Hydrogen in a hard sphere with a magnetic field

In atomic units and without spin, H = ½(p + A)² − 1/r, with A = 4(−y, x, 0), in the continuum ball r < 1, with ψ = 0 at its wall. Enclose E, the lowest level with L_z = −1 and even parity in z. Levels are counted within that sector.

Bounds are rounded outwards (lower ones and floors down, upper ones up). Gaps come from the printed numbers.

Split off U = 8(x² + y²), which is at least 0 in the ball. The rest, including 4L_z, separates, and local energies bound its first levels:
level | orbital | at least
1 | 2p | 4.22
2 | 4f | 18.89
3 | 3p | 23.47

Try f = r(1 − r)Y(1, −1), where Y(ℓ, m) are normalized spherical harmonics with Condon–Shortley signs.
  (x² + y²)Y(1, −1) = r²[(4/5)Y(1, −1) − (2√14/35)Y(3, −1)], and ⟨r²⟩ = 5/12.
With ⟨½p²⟩ = 21/2 and ⟨1/r⟩ = 7/4, E ≤ 10.5 − 1.75 − 4 + 8/3 ≤ 7.42, and the variance is 43.47. Temple's bound E ≥ ⟨H⟩ − variance/(ρ − ⟨H⟩) needs a floor ρ under level 2 but above ⟨H⟩, and 18.89 is one.

To raise it, replace U by sU, so that every level rises with s. A floor ρ for one level then stays valid at larger s. There, each negative root of (H − ρ)v = μ(H − ρ)²v in a basis gives a floor ρ + 1/μ for one of the levels below (Lehmann). With 56 polynomials, and each s chosen beforehand from their Ritz values:
s | floor used | new floors, from level 1 | seconds, given the matrices
1 | 23.47 for level 3 | 6.45, 20.86 | 0.003
With ρ = 20.86 as the floor for level 2, the single function f gives E ≥ 7.417 − 43.47/13.44 ≥ 4.1. Two orthogonal functions, each normalized, do better:
function | row of H | row of H² | coefficient
r(1 − r)Y(1, −1) | 7.4167, 4.5314 | 98.476, 273.698 | 5
r(1 − r)(r − 5/8)Y(1, −1) | 4.5314, 28.9809 | 273.698, 1424.634 | −1
That mixture has ⟨H⟩ ≈ 169.0844/26 ≈ 6.5032, ⟨H²⟩ ≈ 1149.554/26 ≈ 44.214 and variance 1.92, so 6.36 ≤ E ≤ 6.51.

Lehmann's lower bound is Temple's for the best mixture. Here it and Ritz's upper bound use polynomials in r, x, y and z that vanish at the wall, and Δ ≈ 14.4 is the distance to level 2.
degree | functions | Lehmann from 18.89 | Lehmann from 20.86 | Ritz | gap/Δ | seconds, given the matrices
2 | 1 | 3.6 | 4.1 | 7.5 | 0.24 | 0.003
3 | 2 | 6.34 | 6.37 | 6.51 | 0.0097 | 0.003
4 | 4 | 6.378 | 6.397 | 6.469 | 0.0050 | 0.004
5 | 6 | 6.4497 | 6.45002 | 6.45075 | 5.1e-5 | 0.004
6 | 9 | 6.44989 | 6.45019 | 6.45070 | 3.5e-5 | 0.004
8 | 16 | 6.4506334 | 6.4506338 | 6.4506355 | 1.2e-7 | 0.003

The best function has ⟨x² + y²⟩ ≈ 0.267 (f has 0.333), and its largest weights are 0.9979 on Y(1, −1), 0.0020 on Y(3, −1) and 1.7e-6 on Y(5, −1) (uncertified).

Scaling the applied field:
factor | steps in s | level 2's floor before | after | lower | upper
0.1 | 0 | 22.49 | 22.49 | 7.8463 | 7.8464
0.3 | 0 | 21.69 | 21.69 | 7.2316 | 7.2317
0.7 | 0 | 20.09 | 20.09 | 6.5388 | 6.5389
1 | 1 | 18.89 | 20.86 | 6.4506 | 6.4507
1.3 | 1 | 17.69 | 20.92 | 6.6792 | 6.6793